Lehmann's and Ritz's bounds from two functions for a well between two plateaus

(a) A particle on the line has H = −d²/dx² + V with V = 12 tanh⁴x − 2 tanh x (ħ²/2m = 1). E₀ < E₁ < … are its levels. Enclose E₀ and E₁ with 2 × 2 matrices.
(b) As in (a), with V = 20 tanh⁴x − 2 tanh x.

Bounds, including those on roots, are rounded outwards (lower ones down, upper ones up). Percentage gaps come from the rounded numbers as printed.

(a) Put t = tanh x ∈ (−1, 1), so that t′ = 1 − t² and V = 12t⁴ − 2t, which tends to 14 on the left and 10 on the right.

Let E₂ mean the edge of the continuum if there is no third level. The Rosen–Morse potential V₀ = 63t²/4 − 7t/4 has levels eₙ = 63/4 − (7/2 − n)² − (49/64)/(7/2 − n)² while 7/2 − n > √14/4, and a continuum from 14. Since
  V − V₀ + 27/5 = 12t⁴ − 63t²/4 − t/4 + 27/5 = 12(t² − 2/3)² + (1/4)(t − 1/2)² + 1/240 ≥ 0
min–max gives E₂ ≥ 1895/144 − 27/5 = 5587/720 > 23/3.

Put K = H − 23/3, and take χ₁ = φ = e^(x/2) sech²x and χ₂ = tφ. Then Kχ₁ = (12t⁴ − 6t² − 71/12)φ and Kχ₂ = (12t⁵ − 12t³ + t² + t/12 − 1)φ. Averaging over the normalized φ², (n + 4)⟨tⁿ⁺¹⟩ = n⟨tⁿ⁻¹⟩ + ⟨tⁿ⟩, so ⟨t⟩ = 1/4, ⟨t²⟩ = 1/4, ⟨t³⟩ = 1/8, ⟨t⁴⟩ = 1/8, ⟨t⁵⟩ = 5/64, ⟨t⁶⟩ = 5/64, ⟨t⁷⟩ = 7/128, ⟨t⁸⟩ = 7/128, ⟨t⁹⟩ = 21/512 and ⟨t¹⁰⟩ = 21/512. Then
  A₁₁ = (χ₁, Kχ₁) = ⟨12t⁴ − 6t² − 71/12⟩ = 3/2 − 3/2 − 71/12 = −71/12
  A₁₂ = (χ₁, Kχ₂) = ⟨12t⁵ − 12t³ + t² + t/12 − 1⟩ = 15/16 − 3/2 + 1/4 + 1/48 − 1 = −31/24
  A₂₂ = (χ₂, Kχ₂) = ⟨12t⁶ − 12t⁴ + t³ + t²/12 − t⟩ = 15/16 − 3/2 + 1/8 + 1/48 − 1/4 = −2/3
  B₁₁ = (Kχ₁, Kχ₁) = ⟨144t⁸ − 144t⁶ − 106t⁴ + 71t² + 5041/144⟩ = 63/8 − 45/4 − 53/4 + 71/4 + 5041/144 = 5203/144
  B₁₂ = (Kχ₁, Kχ₂) = ⟨144t⁹ − 216t⁷ + 12t⁶ + 2t⁵ − 18t⁴ + 141t³/2 + t²/12 − 71t/144 + 71/12⟩ = 189/32 − 189/16 + 15/16 + 5/32 − 9/4 + 141/16 + 1/48 − 71/576 + 71/12 = 4357/576
  B₂₂ = (Kχ₂, Kχ₂) = ⟨144t¹⁰ − 288t⁸ + 24t⁷ + 146t⁶ − 48t⁵ − t⁴ + 145t³/6 − 287t²/144 − t/6 + 1⟩ = 189/32 − 63/4 + 21/16 + 365/32 − 15/4 − 1/8 + 145/48 − 287/576 − 1/24 + 1 = 1429/576
and the overlaps are S = [[1, 1/4], [1/4, 1/4]]. A is negative definite, with determinant 437/192.

Write E = 23/3 − s. Ritz's det(A + sS) = 0 is 36s² − 288s + 437 = 0, with roots of at least 5.964 and 2.035. Lehmann's det(B + sA) = 0 is 83904s² − 708736s + 1195211 = 0, with roots of at most 6.119 and 2.328. The latter is Ritz's method for 1/K on the vectors Kχ, and gives lower bounds on E₀ and E₁, since K has no third negative level.

So 1.547 ≤ E₀ ≤ 1.703 and 5.338 ≤ E₁ ≤ 5.632, gaps of 3.9% and 7.4% of the numerical spacing. The uncertified numerical values are 1.5959 and 5.5769.

(b) Put t = tanh x ∈ (−1, 1), so that t′ = 1 − t² and V = 20t⁴ − 2t, which tends to 22 on the left and 18 on the right.

The Rosen–Morse potential V₀ = 20t² − 2t has levels eₙ = 20 − (4 − n)² − 1/(4 − n)² while 4 − n > 1, and a continuum from 18. Since
  V − V₀ + 5 = 20t⁴ − 20t² + 5 = 20(t² − 1/2)² ≥ 0
min–max gives E₂ ≥ 63/4 − 5 = 43/4.

Put K = H − 43/4, and take χ₁ = φ = e^(x/2) sech³x and χ₂ = tφ. Then Kχ₁ = (20t⁴ − 12t² + t − 8)φ and Kχ₂ = (20t⁵ − 20t³ + 2t² − 1)φ. Averaging over the normalized φ², (n + 6)⟨tⁿ⁺¹⟩ = n⟨tⁿ⁻¹⟩ + ⟨tⁿ⟩, so ⟨t⟩ = 1/6, ⟨t²⟩ = 1/6, ⟨t³⟩ = 1/16, ⟨t⁴⟩ = 1/16, ⟨t⁵⟩ = 1/32, ⟨t⁶⟩ = 1/32, ⟨t⁷⟩ = 7/384, ⟨t⁸⟩ = 7/384, ⟨t⁹⟩ = 3/256 and ⟨t¹⁰⟩ = 3/256. Then
  A₁₁ = (χ₁, Kχ₁) = ⟨20t⁴ − 12t² + t − 8⟩ = 5/4 − 2 + 1/6 − 8 = −103/12
  A₁₂ = (χ₁, Kχ₂) = ⟨20t⁵ − 20t³ + 2t² − 1⟩ = 5/8 − 5/4 + 1/3 − 1 = −31/24
  A₂₂ = (χ₂, Kχ₂) = ⟨20t⁶ − 20t⁴ + 2t³ − t⟩ = 5/8 − 5/4 + 1/8 − 1/6 = −2/3
  B₁₁ = (Kχ₁, Kχ₁) = ⟨400t⁸ − 480t⁶ + 40t⁵ − 176t⁴ − 24t³ + 193t² − 16t + 64⟩ = 175/24 − 15 + 5/4 − 11 − 3/2 + 193/6 − 8/3 + 64 = 1789/24
  B₁₂ = (Kχ₁, Kχ₂) = ⟨400t⁹ − 640t⁷ + 60t⁶ + 80t⁵ − 64t⁴ + 162t³ − 4t² − t + 8⟩ = 75/16 − 35/3 + 15/8 + 5/2 − 4 + 81/8 − 2/3 − 1/6 + 8 = 171/16
  B₂₂ = (Kχ₂, Kχ₂) = ⟨400t¹⁰ − 800t⁸ + 80t⁷ + 400t⁶ − 120t⁵ + 4t⁴ + 40t³ − 4t² + 1⟩ = 75/16 − 175/12 + 35/24 + 25/2 − 15/4 + 1/4 + 5/2 − 2/3 + 1 = 163/48
and the overlaps are S = [[1, 1/6], [1/6, 1/6]]. A is negative definite, with determinant 2335/576.

Write E = 43/4 − s. Ritz's det(A + sS) = 0 is 16s² − 192s + 467 = 0, with roots of at least 8.61 and 3.389. Lehmann's det(B + sA) = 0 is 1868s² − 23608s + 64009 = 0, with roots of at most 8.7 and 3.94.

So 2.050 ≤ E₀ ≤ 2.140 and 6.810 ≤ E₁ ≤ 7.361, gaps of 1.8% and 11% of the numerical spacing. The uncertified numerical values are 2.0990 and 7.2263.